Ising model on the kagome bilayer, with J₁, J₁′, J₂, J₃ and J₄

The infinite kagome bilayer consists of the integer points (x, y, z) with z = 0 or 1, and x and y not both even, with metric R² = x² + xy + y² + z². Each site has a spin σ = ±1, and H = Σ J σᵢσⱼ, counting each pair once, with couplings labelled by symmetry class.

class | R² | example | pairs per site
1 | 1 | (1,0,0) to (0,1,0), Δz = 0 | 2
1′ | 1 | (1,0,0) to (1,0,1), Δz = ±1 | 1/2
2 | 2 | (0,1,0) to (1,0,1) | 2
3 | 3 | (−1,0,0) to (0,1,0) | 2
4 | 4 | (−1,0,0) to (0,1,1), Δz = ±1 | 2

Bound the ground-state energy per site, E₀, for (J₁, J₁′, J₂, J₃, J₄) = (12, −2, 7, 3, −4), (4, −3, 3, −3, 2), (6, 1, −1, 3, 2) and (4, 1, 1, −2, 1).

With spatial averages C = ⟨σᵢσⱼ⟩, the energy per site is E = 2J₁C₁ + (1/2)J₁′C₁′ + 2J₂C₂ + 2J₃C₃ + 2J₄C₄. An inequality that holds in every state of a small cluster can be averaged over all the cluster's symmetry images. That makes it a linear constraint on these moments in any configuration, periodic or not. Below, a, b, c, … are the values on a cluster's sites, in order, and brackets give the classes of their pairs. Each step adds a constraint that the last optimum violates, and minimizes E again. The steps were picked from a wider search, with the final certificate known.

For (12, −2, 7, 3, −4), E = 24C₁ − C₁′ + 14C₂ + 6C₃ − 8C₄. Term by term, E ≥ −53 at the moments (C₁, C₁′, C₂, C₃, C₄) = (−1, 1, −1, −1, 1).
On the equilateral triangle a (1,0,0), b (0,1,0), c (1,1,0) [all pairs in class 1], ⟨(a+b+c)²⟩ = 3 + 6C₁ ≥ 1, as the sum is odd, so L₁ = 1 + 3C₁ ≥ 0. It was −2 at the last optimum; now linear programming gives E ≥ −37 at (−1/3, 1, −1, −1, 1).
On the triangle a (1,0,0), b (0,1,0), c (1,1,1) [ab in class 1; ac, bc in 2], (a+b+c)² ≥ 1 gives L₂ = 1 + C₁ + 2C₂ ≥ 0. It was −4/3; now E ≥ −83/3 at (−1/3, 1, −1/3, −1, 1).
On (−1,0,0), (0,1,0), (1,−1,1) [ab in 3; ac, bc in 4], (a+b−c)² ≥ 1 gives L₃ = 1 + C₃ − 2C₄ ≥ 0. It was −2; now E ≥ −59/3 at (−1/3, 1, −1/3, −1, 0).
On (1,−1,0), (−1,0,0), (0,1,0) [all pairs in class 3], (a+b+c)² ≥ 1 gives L₄ = 1 + 3C₃ ≥ 0. It was −2; now E ≥ −55/3 at (−1/3, 1, −1/3, −1/3, 1/3).
On (0,−1,0), (1,0,0), (1,0,1) [bc in 1′; ab in 3; ac in 4], (a+b−c)² ≥ 1 gives L₅ = 1 − C₁′ + C₃ − C₄ ≥ 0. It was −2/3; now E ≥ −53/3 at (−1/3, 1/3, −1/3, −1/3, 1/3).
On a (1,−1,0), b (−1,0,0), c (0,1,0), d (−1,0,1), e (0,1,1) [bd, ce in 1′; ab, ac, bc, de in 3; ad, ae, be, cd in 4], ⟨(a+b+c−d−e)²⟩ = 5 − 4C₁′ + 8C₃ − 8C₄ ≥ 1, so L₆ = 1 − C₁′ + 2C₃ − 2C₄ ≥ 0. It was −2/3; now E ≥ −17 at (−1/3, −1/3, −1/3, −1/3, 1/3).
On a (1,0,0), b (0,1,0), c (1,1,0), d (1,0,1), e (0,1,1) [ab, ac, bc, de in 1; ad, be in 1′; ae, bd, cd, ce in 2], ⟨(a+b+c+d+e)²⟩ = 5 + 8C₁ + 4C₁′ + 8C₂ ≥ 1, so L₇ = 1 + 2C₁ + C₁′ + 2C₂ ≥ 0. It was −2/3; now E ≥ −49/3 at (−1/3, 1/3, −1/3, 1/3, 2/3).
The certificate is E + 49/3 = (16/3)L₁ + 6L₂ + 2L₃ + 2L₆ + L₇, in which no term is negative. From above, a search of periodic cells suggests σ = −1 only at (1,0,0), (0,1,0), (2,1,0), (1,3,0), (0,5,0), (1,5,0), (1,0,1), (3,0,1), (2,1,1), (1,2,1), (1,3,1), (1,5,1), with periods (2,2,0), (4,−4,0) (24-site cell). Per cell 32 of 48, 4 of 12, 32 of 48, 16 of 48 and 8 of 48 pairs are antiparallel, which matches the optimum, so E₀ = −49/3.
Relative to the ordering energy (a uniformly random configuration’s energy minus this one’s), 49/3, the gap went 224%, 127%, 69%, 20%, 12%, 8.2%, 4.1%, 0, and dropping one constraint reopens it to 65% (L₁), 24% (L₂), 4.1% (L₃), 8.2% (L₆) or 4.1% (L₇). For general couplings the multipliers are (4J₁ − J₁′ − 2J₂ − 4J₃ − 2J₄)/6 on L₁, (2J₂ − J₁′ − 4J₃ − 2J₄)/2 on L₂, −2J₃ − 2J₄ on L₃, 2J₃ + J₄ on L₆ and (J₁′ + 4J₃ + 2J₄)/2 on L₇. Varying J₂ alone, the proof holds for 1 ≤ J₂ ≤ 23. Below 1 the structure is beaten by σ = −1 only at (0,1,0), (1,1,0), (1,3,0), (1,0,1), (1,2,1), (1,3,1), with periods (2,0,0), (−2,4,0) (12-site cell), with moments (−1/3, −1/3, 0, −1/3, 1/3).

For (4, −3, 3, −3, 2), E = 8C₁ − (3/2)C₁′ + 6C₂ − 6C₃ + 4C₄. With L₁ to L₇, E ≥ −97/6 at (−1/3, 1, −1/3, 1, −1).
On the sites of L₅, (a−b+c)² ≥ 1 gives L₈ = 1 − C₁′ − C₃ + C₄ ≥ 0. It was −2; now E ≥ −59/6 at (−1/3, 1/3, −1/3, 1, 1/3).
The certificate is E + 59/6 = (5/6)L₁ + (1/2)L₂ + (5/2)L₇ + 4L₈ + 2(1 − C₃). Take σ = −1 only where 2x − 2y + z ≡ 0, 1, 5 mod 6 (18-site cell). Per cell 24 of 36, 3 of 9, 24 of 36, 0 of 36 and 12 of 36 pairs are antiparallel, which matches the optimum, so E₀ = −59/6.
Relative to the ordering energy, 59/6, the gap went 64%, 0, and dropping one constraint reopens it to 17% (L₁), 3.4% (L₂), 34% (L₇) or 64% (L₈). As C₂ = −1/3 − (1/6)L₁ + (1/2)L₂, any configuration within ε of E₀ has −1/3 − (1/5)ε ≤ C₂ ≤ −1/3 + ε.

For (6, 1, −1, 3, 2), E = 12C₁ + (1/2)C₁′ − 2C₂ + 6C₃ + 4C₄. With L₁ to L₈, E ≥ −25/2 at (−1/3, −1, 1, −1/3, −1).
On the sites of L₃, (a+b+c)² ≥ 1 gives L₉ = 1 + C₃ + 2C₄ ≥ 0. It was −4/3; now E ≥ −59/6 at (−1/3, −1, 1, −1/3, −1/3).
On the sites of L₂, (a+b−c)² ≥ 1 gives L₁₀ = 1 + C₁ − 2C₂ ≥ 0. It was −4/3; now E ≥ −17/2 at (−1/3, −1, 1/3, −1/3, −1/3).
On the sites of L₅, (a+b+c)² ≥ 1 gives L₁₁ = 1 + C₁′ + C₃ + C₄ ≥ 0. It was −2/3; now E ≥ −49/6 at (−1/3, −1/3, 1/3, −1/3, −1/3).
On the sites of L₆, ⟨(a+b+c+d+e)²⟩ = 5 + 4C₁′ + 8C₃ + 8C₄ ≥ 1, so L₁₂ = 1 + C₁′ + 2C₃ + 2C₄ ≥ 0. It was −2/3; now E ≥ −47/6 at (−1/3, 1/3, 1/3, −1/3, −1/3).
On the sites of L₇, ⟨(a+b+c−d−e)²⟩ = 5 + 8C₁ − 4C₁′ − 8C₂ ≥ 1, so L₁₃ = 1 + 2C₁ − C₁′ − 2C₂ ≥ 0. It was −2/3; now E ≥ −43/6 at (−1/3, 1/3, 0, −1/3, −1/3).
The certificate is E + 43/6 = (10/3)L₁ + (5/6)L₄ + (1/2)L₉ + (3/2)L₁₂ + L₁₃. Take σ = −1 only at (0,1,0), (1,1,0), (1,3,0), (0,1,1), (1,1,1), (0,3,1), with periods (2,0,0), (−2,4,0) (12-site cell). Per cell 16 of 24, 2 of 6, 12 of 24, 16 of 24 and 16 of 24 pairs are antiparallel, which matches the optimum, so E₀ = −43/6.
Relative to the ordering energy, 43/6, the gap went 74%, 37%, 19%, 14%, 9.3%, 0, and dropping one constraint reopens it to 23% (L₁), 5.8% (L₄), 3.1% (L₉), 14% (L₁₂) or 9.3% (L₁₃). The simpler choice of σ = −1 only at (1,0,0), (1,0,1), (0,1,1), with periods (2,0,0), (0,2,0) (6-site cell) has moments (−1/3, 1/3, −1/3, −1/3, −1/3), so the certificate's nonzero term is L₁₃ = 2/3, and it lies 2/3 above the lower bound.

For (4, 1, 1, −2, 1), E = 8C₁ + (1/2)C₁′ + 2C₂ − 4C₃ + 2C₄. With L₁ to L₁₃, E ≥ −17/2 at (−1/3, −1, 1/3, 1, −1).
The certificate is E + 17/2 = 2L₁ + L₇ + (1/2)L₈ + (7/2)(1 − C₃) + (3/2)(1 + C₄). Take σ = −1 only where 2x − 2y + z ≡ 0, 2, 5 mod 6 (18-site cell). Per cell 24 of 36, 9 of 9, 12 of 36, 0 of 36 and 36 of 36 pairs are antiparallel, which matches the optimum, so E₀ = −17/2.
Relative to the ordering energy, 17/2, dropping one constraint reopens the gap to 2.9% (L₁), 16% (L₇) or 7.8% (L₈). For general couplings the multipliers are (2J₁ − 2J₂)/3 on L₁, J₂ on L₇, (2J₂ − J₁′)/2 on L₈, (J₁′ − 2J₂ − 4J₃)/2 on (1 − C₃) and (J₁′ − 2J₂ + 4J₄)/2 on (1 + C₄). Varying J₃ alone, the proof holds for J₃ ≤ −1/4.

The searches whose results were kept took 0.01 s, with candidate clusters and inequalities already listed.